Casimir bounds for Cr₆Ni as a six-armed star

Site 1 is Ni²⁺ (s = 1); sites 2…7 are Cr³⁺ (s = 3/2). H = Σ J Sᵢ·Sⱼ over 6 bonds (model values, cm⁻¹):
J = 8 on 1–2, 1–3, 1–4, 1–5, 1–6, 1–7
Bound E₀, the lowest of its 12,288 energies, by splitting H into solvable pieces.

Bounds are rounded outwards (lower ones down, upper ones up). Gaps come from the printed bounds.

If H is a sum of pieces, E₀ is at least the sum of their lowest eigenvalues. S(A) sums the spins on the sites A, so S(A)² = Σ s(s+1) + 2Σ Sᵢ·Sⱼ. Two such spins of sizes a and b, coupled to c (written a ⊗ b → c), have S(A)·S(B) = [c(c+1) − a(a+1) − b(b+1)]/2.

Minimizing each bond, E₀ ≥ −6×8×1×(3/2 + 1) = −120. That would need S₁·S(2…7) = −6×2.5 = −15, below its minimum −10.

A star is a site with some of its neighbours. A linear program shares the couplings among stars:
  8 S₁·S(2…7) ≥ −8×1×(9 + 1) = −80
So E₀ ≥ −80.

Any state's mean energy bounds E₀ from above. A collinear state with 2…7 down satisfies every bond and gives −6×12 = −72. In a coupled state Sᵢ acts as gᵢS(A) (projection theorem), with g = 1 at first. Joining A to B adds the energy K times the product S(A)·S(B), where K = Σ J gᵢgⱼ over the bonds between them:
  Align S(2…7) to 9: g = 1/6.
  S₁ with S(2…7), 1 ⊗ 9 → 8: product (72 − 2 − 90)/2 = −10, K = 6×8×(1/6) = 8, energy −80.
So E₀ ≤ −80, with S = 8.

method | certified E₀ | relative gap to −80.000
6 bonds | ≥ −120.000 | 50%
+ 57 stars | ≥ −80.000 | 0
SDP, ⟨O†O⟩ ≥ 0 for O linear in the spins (2 moments, <0.1 s) | ≥ −131.454 | 64%
SDP, O quadratic (9 moments, <0.1 s) | ≥ −80.0001 | <0.001%
collinear | ≤ −72.000 | 10%
coupled | ≤ −80.000 | 0

The bounds meet: E₀ = −80 cm⁻¹ exactly, and the coupled state minimizes every piece of the last split at once.